Electron capture from He⁺ (n = 2) into Cl¹⁶⁺ (n = 12)

An electron in ℝ³ has H = −½Δ − 17/r_A − 2/r_B in atomic units, with A and B fixed R apart. In ξ = (r_A+r_B)/R and η = (r_B−r_A)/R, the level 12oπ of ClHe¹⁸⁺ has axial angular momentum m = 1, no node in ξ and 10 nodes in η, and 13qπ has one more in η (the names are those of the united atom). How close do their energies E come for 20 ≤ R ≤ 35?

Bounds are rounded outwards (lower ones down, upper ones up). Percentages and the tables' bounds on the gap come from the printed numbers.

A's n = 12 parabolic state with n₁ = 0, n₂ = 10 has E ≈ −1.003 − 2/R − 360/(17R²) − 227.7/R³, and B's n = 2 state with n₂ = 0 has E ≈ −1/2 − 17/R + 51/(2R³). To order 1/R these uncertified curves meet at 15/(145/288) = 29.8, and with all their terms at 27.6. Their combinations have 10 + 0 = 10 or 11 nodes in η.

With E = −2p²/R², 2r_Ar_B(H−E) is the sum of X = −∂(ξ²−1)∂ + 1/(ξ²−1) + p²(ξ²−1) − 19Rξ on ξ > 1 and Y = −∂(1−η²)∂ + 1/(1−η²) + p²(1−η²) − 15Rη on |η| < 1. Both levels use X's lowest eigenvalue α, with Y's eleventh or twelfth β. Those never coincide, so 12oπ and 13qπ can't cross. As α + β grows with p and vanishes at a level, the level is above a trial energy exactly when α + β > 0 there. On Laguerre and Legendre series, X and Y are diagonal plus a sum of squares. Dropping the squares beyond a cut gives exact floors under α and β, and zeroing the coefficients beyond it gives ceilings.
At R = 27.26 and p = 20.445, 12oπ has α ≤ −463.53 and β ≤ 463.49, so α + β ≤ −0.04, and 13qπ has α ≥ −463.54 and β ≥ 463.57, so α + β ≥ 0.03. In Y, 418.0(1−η²) − 408.9η crests at η = −0.49 with the value 518.0, 54.5 above 12oπ's β ≈ 463.5, so the electron has to tunnel from B to A.

At 27.26, cuts at N Laguerre and L Legendre terms give:
N | L | 12oπ | 13qπ | apart by at least | time
3 | 27 | [−1.34, −1.12] | [−1.18, −1.08] | overlap | 30 ms
3 | 30 | [−1.147, −1.124] | [−1.130, −1.119] | overlap | 40 ms
3 | 33 | [−1.1297, −1.1251] | [−1.1274, −1.1245] | overlap | 50 ms
4 | 36 | [−1.125302, −1.125260] | [−1.124809, −1.124768] | 0.000451 | 40 ms
5 | 36 | [−1.125269, −1.125262] | [−1.124777, −1.124770] | 0.000485 | 30 ms
5 | 39 | [−1.125264, −1.125263] | [−1.124772, −1.124771] | 0.000491 | 30 ms

From 20 to 35 the two trade places. The last column has each one's probability (uncertified) of being on B's side of the crest in Y's potential.
R | 12oπ | 13qπ | gap ≤ | on B
20 | [−1.36, −1.35] | [−1.23, −1.22] | 0.14 | 0.91, 0.12
27.2 | [−1.1265, −1.1264] | [−1.1255, −1.1254] | 0.0011 | 0.94, 0.06
27.24 | [−1.12563, −1.12562] | [−1.12503, −1.12502] | 0.00061 | 0.78, 0.22
27.26 | [−1.1252636, −1.1252635] | [−1.1247715, −1.1247714] | 0.000493 | 0.52, 0.48
27.29 | [−1.12489, −1.12488] | [−1.12423, −1.12422] | 0.00067 | 0.16, 0.84
27.35 | [−1.1244, −1.1243] | [−1.1230, −1.1229] | 0.0015 | 0.03, 0.97
35 | [−1.086, −1.085] | [−0.987, −0.986] | 0.10 | <0.01, >0.99

A table says nothing between its rows, but the product RE falls as R grows, by the virial theorem. So on a stretch [x, y] the gap is at least (y × 13qπ's floor at y − x × 12oπ's ceiling at x)/y. For instance,
on [32.2, 35], (32.2×1.096 − 35×0.987)/35 ≥ 0.0213;
on [30.4, 32.2], (30.4×1.105 − 32.2×1.029)/32.2 ≥ 0.0142;
on [29.3, 30.4], (29.3×1.111 − 30.4×1.06)/30.4 ≥ 0.0107;
on [27.2651, 27.2711], (27.2651×1.12518 − 27.2711×1.1246)/27.2711 ≥ 0.000332;
on [27.2593, 27.2651], (27.2593×1.12527 − 27.2651×1.1247)/27.2651 ≥ 0.000330;
on [27.2532, 27.2593], (27.2532×1.12537 − 27.2593×1.12479)/27.2593 ≥ 0.000328;
on [21.1, 23.5], (21.1×1.31 − 23.5×1.164)/23.5 ≥ 0.0122;
on [20, 21.1], (20×1.35 − 21.1×1.21)/21.1 ≥ 0.0696.
34 stretches prove a gap of at least 0.000300, 53 stretches (2.2 s) prove 0.000450, and 105 stretches (4.5 s) prove 0.000485. So the least gap is in [0.000485, 0.000493], which fixes it to 1.6%; its top end is 0.099% of He⁺'s n = 2 binding energy.

The slopes of the two series differ by 15/R² − 42.4/R³ − 760/R⁴ = 0.0167 at R = 27.3. With that, Landau–Zener theory (no bound) gives even odds of capture in one passage at the radial speed π(0.000493)²/(2 ln 2 × 0.0167) = 3.3×10⁻⁵.